Freezing one spin at a time: a lower bound for a C₁₂H₁₂ hydrocarbon with one heptagon in the Hubbard model

The molecule is C₁₂H₁₂, with the SMILES C=CC1=C(C=C)C(=C)C=CC=C1. Its 12 carbons, numbered in that order, have one π orbital each, and the 12 bonds are 1–2–3–4–5–6, 7–8, 9–10–11–12, 3–12, 4–7 and 7–9. The Hamiltonian is H = −t Σ hᵢⱼ + U Σ nᵢ↑nᵢ↓, where hᵢⱼ = Σσ (c†ᵢσ cⱼσ + h.c.) hops along a bond. Here t = 1 and U = 4, so energies are in units of t.

We bound E₀, the lowest energy of this finite lattice model with 12 π electrons, from below using only 12×12 matrices.

Bounds are rounded outwards (lower ones down, upper ones up), unless marked “about”. Gaps and percentages come from the printed numbers.

The Hückel levels are −2.291, −1.618, −1.548, −1.105, −0.723, −0.184, 0.315, 0.618, 1.133, 1.276, 1.897 and 2.229, so 12 free electrons close a shell below a gap of 0.499. Minimizing the one-body part and the interaction separately gives about −14.94. From above, the best determinant found, which breaks spin symmetry with |n↑ − n↓| up to 0.88, gives −5.261 and a Lanczos vector of spin 0 over 853,776 determinants gives E₀ ≤ −6.770, a correlation energy of 1.509.

Every multiplet has a state with six electrons of each spin. Write H = H↑ + H↓, where H↑ has the up spins' one-body terms and half of the interaction. The down electrons don't move in H↑ (a Falicov–Kimball model), so its minimum is found by freezing them on six atoms, raising those by 2, and filling the lowest six levels. H↓ has the same minimum. There are 924 patterns, and all were bounded in interval arithmetic in 0.05 s. These are the lowest eight and the highest two. A bond is cut if just one of its ends holds a frozen electron.

frozen on | equivalent patterns | bonds cut | moving electrons there | energy ≥
{2, 4, 6, 7, 10, 12} | 1 | 11 | 1.07 | −3.8499
{1, 3, 5, 8, 9, 11} | 1 | 11 | 1.05 | −3.8317
{1, 3, 5, 7, 9, 11} | 1 | 11 | 1.07 | −3.8247
{2, 4, 6, 8, 10, 12} | 1 | 11 | 1.05 | −3.8056
{1, 3, 5, 7, 10, 12} | 1 | 11 | 1.05 | −3.8047
{2, 4, 6, 8, 9, 11} | 1 | 11 | 1.03 | −3.7845
{1, 3, 5, 7, 10, 11} | 1 | 11 | 1.06 | −3.7819
{2, 4, 6, 8, 9, 12} | 1 | 11 | 1.04 | −3.7609
{1, 2, 3, 4, 5, 6} | 1 | 2 | 1.91 | −2.5637
{1, 2, 5, 6, 7, 8} | 1 | 4 | 1.62 | −2.5279

With {2, 4, 6, 7, 10, 12} frozen, the filled levels are −1.395, −0.932, −0.766, −0.515, −0.210 and −0.033, and the next is 1.707. No pattern cuts more than its 11 bonds. Before rounding, the filled levels add up to the table's first energy, so E₀ ≥ 2×(−3.8499) = −7.6998. That closes 89% of the distance from −14.94 to the upper bound and leaves 62% of the correlation energy.

Nothing yet makes the frozen and the moving electrons share one density, as the two spins do at Sᶻ = 0 in any multiplet. Adding Σ wᵢ(nᵢ↑ − nᵢ↓) to H↑ and subtracting it from H↓ leaves H unchanged, and keeps the halves mirror images. A moving electron now pays wᵢ and a frozen one −wᵢ. The table gives densities per spin and atom for the pattern above, each rounded on its own, and tuned values of w, with w₁ = 0.

atom | frozen | moving | trial state | w
1 | 0 | 0.88 | 0.50 | 0
2 | 1 | 0.19 | 0.50 | −0.02
3 | 0 | 0.77 | 0.50 | −0.01
4 | 1 | 0.19 | 0.50 | 0.04
5 | 0 | 0.79 | 0.50 | 0.07
6 | 1 | 0.11 | 0.50 | 0.04
7 | 1 | 0.22 | 0.50 | 0.09
8 | 0 | 0.87 | 0.50 | 0.11
9 | 0 | 0.81 | 0.50 | 0.02
10 | 1 | 0.18 | 0.50 | 0.02
11 | 0 | 0.81 | 0.50 | −0.02
12 | 1 | 0.17 | 0.50 | 0

lowest patterns now | bonds cut | filled levels' sum ≥ | Σw over the pattern | energy ≥
{2, 4, 6, 8, 10, 12} | 11 | −3.6560 | 0.19 | −3.8460
{2, 4, 6, 7, 10, 12} | 11 | −3.6750 | 0.17 | −3.8450
{1, 3, 5, 8, 9, 11} | 11 | −3.6657 | 0.17 | −3.8357
{2, 4, 6, 8, 9, 12} | 11 | −3.6176 | 0.19 | −3.8076
{2, 4, 6, 8, 9, 11} | 11 | −3.6300 | 0.17 | −3.8000
{1, 3, 5, 7, 10, 12} | 11 | −3.6195 | 0.17 | −3.7895

So E₀ ≥ 2×(−3.8460) = −7.6920, and the gap shrinks by 1%, to 61% of the correlation energy. For other U and electron numbers N the same steps give:

U | N | a lowest pattern at w = 0 | bonds cut | E₀ ≥ | with tuned w | E₀ ≤ (determinant)
−4 | 12 | {1, 3, 5, 8, 9, 11} | 11 | −31.700 | −31.682 | −29.268
0.5 | 12 | {2, 4, 6, 7, 10, 12} | 11 | −13.571 | −13.536 | −13.427
2 | 12 | {2, 4, 6, 7, 10, 12} | 11 | −10.422 | −10.382 | −8.984
8 | 12 | {2, 4, 6, 7, 10, 12} | 11 | −4.826 | −4.824 | −2.721
16 | 12 | {2, 4, 6, 7, 10, 12} | 11 | −2.647 | −2.647 | −1.370
4 | 10 | {1, 6, 8, 9, 11} | 7 | −10.133 | −9.495 | −7.224
4 | 14 | {2, 3, 5, 7, 10, 11, 12} | 8 | −2.044 | −1.431 | 0.847